Sharing out the kinetic energy in H₇⁶⁺ as a piece of the diamond lattice

Nuclei 1–7, each of charge 1, are fixed at (0,2,1), (0,4,3), (1,1,0), (1,3,2), (2,0,1), (3,1,2) and (4,0,3), in units of 0.8/√3. An electron in ℝ³, at distances r₁, …, r₇ from them, has H = −½Δ − 1/r₁ − … − 1/r₇ in atomic units. How well do fragments of fewer than 7 nuclei bound its ground energy E from below?

Bounds are rounded outwards (lower ones down, upper ones up). Gaps, and the percentages of them closed, come from the printed bounds.

The point group Cs makes the sites within {1,5}, {2,7} and {4,6} equivalent. The distances are
site | to 1 | to 2 | to 3 | to 4 | to 5 | to 6 | to 7
1 | 0 | 1.31 | 0.8 | 0.8 | 1.31 | 1.53 | 2.26
2 | 1.31 | 0 | 2.01 | 0.8 | 2.26 | 2.01 | 2.61
3 | 0.8 | 2.01 | 0 | 1.31 | 0.8 | 1.31 | 2.01
4 | 0.8 | 0.8 | 1.31 | 0 | 1.53 | 1.31 | 2.01

If H is an average of Hamiltonians with charges on fewer sites, E is at least the average of their ground energies, since H's ground state is a trial state for each of these fragments. If each fragment's weight is shared among its images under Cs, it's enough to match the total charges 2 on {1,5}, 2 on {2,7}, 1 on {3} and 2 on {4,6}. Single atoms do best with charge 7 each and the weights 2/7, 2/7, 1/7 and 2/7, which gives E ≥ −24.5. For more sites, a search with linear programs picks weights, and charges in steps of 0.5. Beyond pairs it skips some sets of sites, favouring the most spread out. Pairs are certified in spheroidal coordinates, larger fragments by Birman–Schwinger.

With nearest-neighbour pairs:
−½Δ − 4/r₁ − 3/r₃ (sites 0.8 apart) ≥ −12.09, weight 1/3
−½Δ − 4/r₁ − 3/r₄ (sites 0.8 apart) ≥ −12.09, weight 1/6
−½Δ − 4/r₂ − 3/r₄ (sites 0.8 apart) ≥ −12.09, weight 1/2
The charges add up: (1/3)(4) + (1/6)(4) = 2 on {1,5}; (1/2)(4) = 2 on {2,7}; (1/3)(3) = 1 on {3}; (1/6)(3) + (1/2)(3) = 2 on {4,6}. So E ≥ −(1/3)(12.09) − (1/6)(12.09) − (1/2)(12.09) ≥ −12.09.

With all pairs:
−½Δ − 3.5/r₁ − 3.5/r₆ (sites 1.53 apart) ≥ −8.65, weight 3/7
−½Δ − 3.5/r₁ − 3.5/r₇ (sites 2.26 apart) ≥ −7.71, weight 1/7
−½Δ − 3.5/r₂ − 3.5/r₃ (sites 2.01 apart) ≥ −7.93, weight 2/7
−½Δ − 3.5/r₂ − 3.5/r₆ (sites 2.01 apart) ≥ −7.93, weight 1/7
The charges add up: (3/7)(3.5) + (1/7)(3.5) = 2 on {1,5}; (1/7)(3.5) + (2/7)(3.5) + (1/7)(3.5) = 2 on {2,7}; (2/7)(3.5) = 1 on {3}; (3/7)(3.5) + (1/7)(3.5) = 2 on {4,6}. So E ≥ −(3/7)(8.65) − (1/7)(7.71) − (2/7)(7.93) − (1/7)(7.93) ≥ −8.21.

With triples:
−½Δ − 2/r₁ − 2.5/r₂ − 2.5/r₅ (sites 1.31, 1.31, 2.26 apart) ≥ −6.34, weight 1/3
−½Δ − 2/r₁ − 2/r₂ − 2.5/r₆ (sites 1.31, 1.53, 2.01 apart) ≥ −5.75, weight 1/4
−½Δ − 2.5/r₂ − 2/r₃ − 2/r₆ (sites 2.01, 2.01, 1.31 apart) ≥ −5.37, weight 1/12
−½Δ − 2.5/r₂ − 2.5/r₃ − 2.5/r₆ ≥ −6.78, weight 11/60
−½Δ − 2.5/r₃ − 2.5/r₄ − 2.5/r₆ (sites 1.31, 1.31, 1.31 apart) ≥ −7.84, weight 3/20
The charges add up: (1/3)(4.5) + (1/4)(2) = 2 on {1,5}; (1/3)(2.5) + (1/4)(2) + (1/12)(2.5) + (11/60)(2.5) = 2 on {2,7}; (1/12)(2) + (11/60)(2.5) + (3/20)(2.5) = 1 on {3}; (1/4)(2.5) + (1/12)(2) + (11/60)(2.5) + (3/20)(5) = 2 on {4,6}. So E ≥ −(1/3)(6.34) − (1/4)(5.75) − (1/12)(5.37) − (11/60)(6.78) − (3/20)(7.84) ≥ −6.42.

With quadruples:
−½Δ − 1/r₁ − 2/r₂ − 1.5/r₃ − 2/r₆ (sites 1.31, 0.8, 1.53, 2.01, 2.01, 1.31 apart) ≥ −5.37, weight 1/3
−½Δ − 1.5/r₁ − 2/r₂ − 1.5/r₃ − 2/r₆ ≥ −6.04, weight 1/3
−½Δ − 2/r₁ − 2/r₂ − 1.5/r₅ − 2/r₆ (sites 1.31, 1.31, 1.53, 2.26, 2.01, 0.8 apart) ≥ −6.67, weight 1/3
The charges add up: (1/3)(1) + (1/3)(1.5) + (1/3)(3.5) = 2 on {1,5}; (1/3)(2) + (1/3)(2) + (1/3)(2) = 2 on {2,7}; (1/3)(1.5) + (1/3)(1.5) = 1 on {3}; (1/3)(2) + (1/3)(2) + (1/3)(2) = 2 on {4,6}. So E ≥ −(1/3)(5.37) − (1/3)(6.04) − (1/3)(6.67) ≥ −6.03.

All 7 nuclei together, with 9 Sturmian shells each, give −5.7673 ≤ E ≤ −5.7573 in 1.5 s. Gaps are measured from −5.7573.
fragments | site sets tried | lower | gap/(−E) | previous gap closed | added time
atoms | 4 | −24.5 | 326% | – | –
nearest-neighbour pairs | 3 | −12.09 | 110% | 66% | 0.3 s
all pairs | 12 | −8.21 | 43% | 61% | 0.5 s
triples | 12 | −6.42 | 12% | 73% | 18 s
quadruples | 10 | −6.03 | 4.7% | 59% | 33 s

By weight, the chosen pairs are 1.84 apart, against 1.47 over all 21 pairs. Searching again without one pair and its equivalents takes −8.21 to −8.36 for {1,6}, −8.31 for {2,3}, −8.28 for {1,7} and −8.26 for {2,6}. The pair bound lets each fragment choose its own state, with these uncertified moments:
state | ⟨−½Δ⟩ | ⟨1/r⟩ at 1,5 | ⟨1/r⟩ at 2,7 | ⟨1/r⟩ at 3 | ⟨1/r⟩ at 4,6
{1,6}, charges 3.5, 3.5 | 5.48 | 2.02 | – | – | 2.02
{1,7}, charges 3.5, 3.5 | 5.95 | 1.95 | 1.95 | – | –
{2,3}, charges 3.5, 3.5 | 5.83 | – | 1.97 | 1.97 | –
{2,6}, charges 3.5, 3.5 | 5.83 | – | 1.97 | – | 1.97
all 7 | 1.5 | 1.21 | 0.680 | 1.22 | 1.14
On average they pay 5.70 of kinetic energy for 13.9 of attraction, where the real state pays 1.5 for 7.3.

The nuclei repel by at least 16.65, so the −12.09 from nearest-neighbour pairs, unlike the atoms' bound, puts this geometry above −0.5, the energy of hydrogen and 6 distant bare nuclei.